The Hartree–Fock weight in phenoxazine, from energy moments

Phenoxazine, C₁₂H₉NO, has the SMILES c1ccc2c(c1)Nc1ccccc1O2, whose order numbers its heavy atoms. It is held planar, with these (y, z) in Å and their images under y → −y: C1 (−3.64, −0.56), C2 (−3.61, 0.83), C3 (−2.37, 1.49), C4 (−1.19, 0.76), C5 (−1.21, −0.64), C6 (−2.45, −1.30), N7 (0, −1.33), O14 (0, 1.47). Hydrogens lie on the outer bisectors, with C–H = 1.09 Å and N–H = 1.01 Å. Ĥ is the Coulomb Hamiltonian of 14 of its 16 valence π electrons (82 electrons in all are frozen) in 10 orbitals: π₂² π₃² π₄² π₅² π₆² π₇² π₈² of Hartree–Fock (RHF) in 6-31G, and the lowest 3 of the 6 virtual π combinations closest to the STO-3G space. Its rounded integrals define a finite-basis problem, not the continuum one. Energies are in mEh, with totals counted from E(RHF) = −588.742 Eh. The Fock levels are π₂ −547 (40% on N7), π₃ −515, π₄ −453, π₅ −350, π₆ −347 (16% each on C11 and C2), π₇ −318 (16% each on C12 and C3), π₈ −259 (23% on N7), π₉ 205 (17% each on C5 and C8), π₁₀ 218 (16% each on C12 and C3) and π₁₁ 233. Percentages are uncertified weights of orbitals on atoms and, below, of vectors in excitations i → a of the RHF determinant (only the largest are listed).

ψ is the lowest of 2500 ¹A₁ states (in C₂v), with energy E₀. Bound w = |⟨Φ|ψ⟩|², for the RHF determinant Φ, from its Lanczos coefficients a_k (diagonal) and b_k, which encode its energy moments, and a sharp floor under the second level. Bounds are rounded outwards. Widths are taken from the printed bounds; other table entries, intermediate steps and diagnostics use unrounded values.

As exceptions, (V/D)², the share of the variance and the share of the slack come from the printed numbers.

The second ¹A₁ level (60% π₈ → π₁₁), rounded down, is β = 252. A verified Cholesky factorization of Ĥ − β plus a rank-one term proves that only ψ lies below it (this step needs the whole matrix, and is not timed below). So w is Φ's whole weight below 252. These are the heaviest excitations in ψ, each with the norm V and mean energy D of its part of ĤΦ, and the first-order weight (V/D)² (all uncertified):
excitation | coupling V | energy D | (V/D)² | weight in ψ
π₅ π₇ → π₁₀ π₁₁ | 64 | 952 | 0.0045 | 0.0085
π₆ π₇ → π₁₀ π₁₁ | 46 | 932 | 0.0024 | 0.0043
π₇ π₈ → π₉ π₁₀ | 40 | 670 | 0.0036 | 0.0039
π₇² → π₁₀² | 40 | 729 | 0.0030 | 0.0036
π₅ π₆ → π₉ π₁₀ | 55 | 851 | 0.0042 | 0.0036

Their V² make up 32% of the variance, b₁² = 197.41². With a₁ = 0, Cantelli's inequality gives w ≥ 252²/(252² + 197.41²) ≈ 0.619. Next, a₂ = 871.22, so the Ritz values are 435.61 ∓ √(435.61² + 197.41²) = −42.64 and 913.86. As E₀ is below the first, averaging (Ĥ − 913.86)² in Φ gives w ≤ (197.41² + 913.86²)/956.50² ≈ 0.956 (Gauss). For the other side, the pivots of the Lanczos matrix minus β start from d₁ = −252, with d₂ = 871.22 − 252 + 197.41²/252 = 773.9. Closing the chain with a* = β + b₂²/d₂ = 252 + 335.59²/773.9 = 397.5 makes β an eigenvalue, with the levels −57.2, 252 and 1074 (Gauss–Radau) and the lowest eigenvector (1, −0.2900, 0.2140). No spectrum with these moments has less weight below β (Chebyshev–Markov–Stieltjes), so w ≥ 1/(1 + 0.2900² + 0.2140²) ≈ 0.885.

Repeating this for 7 steps (30 ms to find a_k and b_k), the lowest levels also enclose E₀ (Lehmann, Ritz). The last column uses the uncertified w = 0.94072:
k | a_k | b_k | d_k | a* | E₀ ≥ | E₀ ≤ | w ≥ | w ≤ | width/(1 − w)
1 | 0 | 197 | −252 | 97 | −154.7 | 0 | 0.619 | 1 | 6.4
2 | 871 | 336 | 774 | 398 | −57.3 | −42.6 | 0.885 | 0.956 | 1.2
3 | 1360 | 551 | 962 | 568 | −48.9 | −46.5 | 0.929 | 0.945 | 0.27
4 | 1567 | 648 | 999 | 672 | −47.66 | −47.18 | 0.9377 | 0.9417 | 0.067
5 | 2009 | 766 | 1336 | 691 | −47.389 | −47.294 | 0.94009 | 0.94099 | 0.015
6 | 1898 | 873 | 1208 | 882 | −47.343 | −47.317 | 0.94054 | 0.94082 | 0.0047
7 | 2171 | 962 | 1289 | 971 | −47.3312 | −47.3241 | 0.940673 | 0.940759 | 0.0015

At k = 3, 73% of the slack is in the lower bound, whose spectrum puts 0.027 at 252. The true second level has 4.9×10⁻⁵, and the heaviest excited levels have 0.010 at 573 (11% π₅ π₇ → π₁₀ π₁₁), 0.0022 at 580 (18% π₇ π₈ → π₉ π₁₀) and 0.0036 at 586 (10% π₅² → π₉ π₁₀), uncertified. Lowering β to 102 or 13 would leave w ≥ 0.897 or 0.744. Knowing E₀ = −47.33 would give Eckart's w ≥ 252/299.33 ≈ 0.841, and Gordon's w ≤ 1/(1 + (47.33/197.41)²) ≈ 0.946, and then [0.931, 0.942] at k = 2, [0.9391, 0.9409] at k = 3 and [0.94044, 0.94077] at k = 4.